Two proposed lower bounds for BBe⁸⁺ at R = 0.12

In atomic units and in the continuum, h = −∇²/2 − 5/r₁ − 4/r₂, with the centres fixed 0.12 apart. E is its lowest level.
Test these claims.
(a) By Teller's theorem the total energy, with the repulsion 20/0.12, is at least that of the separated parts, so E ≥ −25/2 − 20/0.12.
(b) exp(−5r₁ − 4r₂) has the local energy −41/2 − 20·cos θ, with θ the angle at the electron. Where r₁ = r₂ = 0.12, θ = 60°, and the electron is mostly closer, so E ≥ −41/2 − 10.

Final and intermediate bounds are rounded outwards (lower ones down, upper ones up) unless marked otherwise, with their coefficients and those of P rounded in the safe direction. The gap comes from the printed bounds.

1. A bound that holds. Put ξ = (r₁ + r₂)/0.12, η = (r₂ − r₁)/0.12, x = (1 − η)/2 and ψ = (ξ + c)^σ·e^(βη − pξ)P(x), with σ = 1.08/(2p) − 1. Then hψ/ψ + 2p²/0.12² = (GP/P − f)/(2r₁r₂), where y = 1/(ξ + c),
f = σ[2pc + σ + 1 − 2(p(c² − 1) + cσ)y + (σ − 1)(c² − 1)y²] and GP = x(1 − x)(4(p² − β²)P + 4βP′ − P″) + (1 − 2x)((2β − 0.12)P − P′).
By Barta's inequality, P > 0 and GP ≥ P·max f prove that h is at least −2p²/R², with R the distance between the centres. P comes from the power series, and a polynomial is nonnegative on [0, 1] if its coefficients' running sums are.
At p = 0.504, σ = 1.08/1.008 − 1 ≈ 0.071429, and c = 0.95 gives f ≤ 0.1450 − 0.0026y + 0.0065y² ≤ 0.1454 for 0 < y ≤ 1/1.95.
With β = 0.1, P = 1 − 0.07x + 0.16x² has GP − 0.1454P = 0.0046 + 0.012642x + 0.07234752x² + 0.07089472x³ − 0.15617024x⁴, with running sums 0.0046, 0.017242, 0.08958952, 0.16048424, 0.004314.
So E ≥ −2·0.504²/0.12² = −35.28.

2. A trial state. Take e^(−0.48ξ)Y with Y = 1 + 0.06η + 0.04η². The volume element is (ξ² − η²)dξ dη. So for charges Z₁ and Z₂ and a decay rate w in ξ, ⟨h⟩ = 2⟨w²(ξ² − 1) + (1 − η²)Y′²/Y² − R(Z₁ + Z₂)ξ − R(Z₁ − Z₂)η⟩/(R²⟨ξ² − η²⟩), with separate averages over ξ and η. The weight e^(−0.96ξ) on ξ > 1 gives ⟨ξ⟩ = 49/24 and ⟨ξ²⟩ = 1513/288. Also
Y² = 1 + 0.12η + 0.0836η² + 0.0048η³ + 0.0016η⁴ and (1 − η²)Y′² = 0.0036 + 0.0096η + 0.0028η² − 0.0096η³ − 0.0064η⁴.
The weight Y² has mean 38557/37500 on |η| < 1, and gives ⟨η⟩ = 1536/38557, ⟨η²⟩ ≈ 0.34068 and ⟨(1 − η²)Y′²/Y²⟩ = 122/38557. So
⟨h⟩ ≈ 2(0.48²·4.2535 + 0.0031641 − 1.08·2.0417 − 0.12·0.039837)/(0.12²(5.2535 − 0.34068)), and ⟨h⟩ ≤ −34.67.

3. The claims.
(a) comes to −179.16 (rounded up). That's true, as E ≥ −35.28, but the argument fails. Teller's theorem is about the Thomas–Fermi functional, not the Schrödinger equation.
(b) comes to −30.5, and is false: the trial state lies at least 4.17 below it. Barta's bound needs the least local energy anywhere, however unlikely the place. On the axis beyond either centre θ = 0, which gives −81/2.

Result: −35.28 ≤ E ≤ −34.67. The gap is 1.8% of the trial state's total binding, 34.67.